How a Zeeman field on C3 polarizes the rest of the cyclopentadienyl anion

The cyclopentadienyl anion, C₅H₅⁻, is the planar ring CH–CH–CH–CH–CH, numbered 1 to 5 in that order. The ring atoms lie on a circle in the yz plane, with z pointing from its centre to C1 and numbers increasing from +z towards +y, and outside bonds are radial. Its bonds, and their symmetric copies, are C1–C2 = 1.42 and C–H = 1.09 Å. Ĥ is the Coulomb Hamiltonian of 6 π electrons (30 more are frozen) in 5 orbitals: π₁² π₂² π₃² of Hartree–Fock (RHF) in cc-pVDZ, and the 2 virtual π combinations closest to the STO-3G space. Its rounded integrals define a finite-basis problem, not the continuum one. Energies are in Eh, with totals counted from E(RHF) = −192.206 Eh. The Fock levels are π₁ −0.264, π₂ −0.056, π₃ −0.056, π₄ 0.581 and π₅ 0.581. Percentages are uncertified weights of vectors in excitations i → a of the RHF determinant (only the largest are listed).

ψ is the lowest of 28 ¹A₁ states (in C₂v), with energy E₀. Let O_b be the π spin S_z on atom b, in Löwdin-orthogonalized projections of the valence STO-3G functions. Adding −εO_a to Ĥ, where a is C3, changes ⟨O_b⟩ by εR_b to first order. Bound R_b, first when b is C1. Bounds are rounded outwards. Widths are taken from the printed bounds; other table entries, intermediate steps and diagnostics use unrounded values.

As an exception, the self-response's ratio to the uncoupled one comes from the printed numbers. Its range is rounded outwards.

R_b = 2⟨f|K⁻¹|g⟩, where K = Ĥ − E₀, and f and g are O_aψ and O_bψ, both triplets. An untimed diagonalization, then verified, supplies ψ and the gap in K ⪰ Δ for each symmetry in which f has a part:
symmetry | states | lowest state | Δ | f consists of | ‖f‖ | ‖g‖ | ⟨f, g⟩
³A₁ | 21 | 42% π₃ → π₅ | 0.288 | 73% π₂ → π₄ and 12% π₃ → π₅ | 0.1955 | 0.3798 | −0.0043
³B₂ | 24 | 42% π₃ → π₄ | 0.288 | 53% π₃ → π₄ and 40% π₁ → π₄ | 0.3257 | 0 | 0

For any x and y, with residuals r = f − Kx and s = g − Ky, J = ⟨f, y⟩ + ⟨x, s⟩ is off by ⟨r|K⁻¹|s⟩. As ‖2K⁻¹ − 1/Δ‖ ≤ 1/Δ, R_b lies in 2J + (⟨r, s⟩ ± ‖r‖‖s‖)/Δ, summed over symmetries (Barnsley–Robinson). With x = y = 0 this is (−0.004274 ± 0.1955×0.3798)/0.288 ≈ [−0.28, 0.25]. Taking x = f/ω, with f's mean excitation energy ω = 0.309 and 0.320, and y likewise, gives −0.0395 + (0.001335 ± 0.04508×0.1016)/0.288 ≈ [−0.051, −0.018]. Later rows make J stationary in larger spaces: the span of O_cψ over all atoms c, or excitations of the determinant. Widths are relative to the uncertified R_b = −0.0342.
x and y | dimension | ms | 2J | centre shift | ± | R_b | relative width | R_a
x = y = 0 | 0 | 0.9 | 0 | −0.015 | 0.258 | [−0.28, 0.25] | 1550% | [0.00, 1.01]
x ∝ f, y ∝ g | 2 | 1 | −0.0395 | 0.0046 | 0.0159 | [−0.051, −0.018] | 96% | [0.909, 0.981]
span of all O_cψ | 4 | 1 | −0.0394 | 0.0038 | 0.0155 | [−0.052, −0.020] | 94% | [0.909, 0.980]
singles | 6 | 1 | −0.014 | −0.015 | 0.103 | [−0.14, 0.08] | 643% | [0.83, 1.22]
up to doubles | 24 | 1 | −0.042 | 0.016 | 0.063 | [−0.09, 0.04] | 380% | [0.87, 1.17]
up to triples | 42 | 1 | −0.0342196 | −0.0000167 | 0.0000167 | [−0.034254, −0.034219] | 0.10% | [0.945020, 0.945063]

2J is no bound off the diagonal: it is too high in the row 'singles' and too low in 'x ∝ f, y ∝ g'. Pooling the symmetries, with one gap and total norms, would make the doubles' interval 2.3 times as wide. The 4 vectors made from the correlated ψ give an interval 4.1 times narrower than the 24 excitations of the determinant.

For all atoms, beside the uncertified sum over uncoupled RHF orbitals:
b | bonds from C3 | ⟨f, g⟩ | uncoupled | x ∝ f, y ∝ g | span of all O_cψ | up to triples | first of all the trial spaces to fix the sign
C3 | 0 | 0.1443 | 0.346 | [0.909, 0.981] | [0.909, 0.980] | [0.945020, 0.945063] | x ∝ f, y ∝ g
C2, C4 | 1 | −0.0679 | −0.139 | [−0.473, −0.401] | [−0.472, −0.401] | [−0.438306, −0.438263] | x ∝ f, y ∝ g
C1, C5 | 2 | −0.0043 | −0.034 | [−0.069, −0.001] | [−0.069, −0.003] | [−0.034254, −0.034219] | x ∝ f, y ∝ g

Alternation of the sign with the number of bonds provably fails at C1. By the best bounds on R_a, the self-response is 2.73 to 2.74 times the uncoupled one.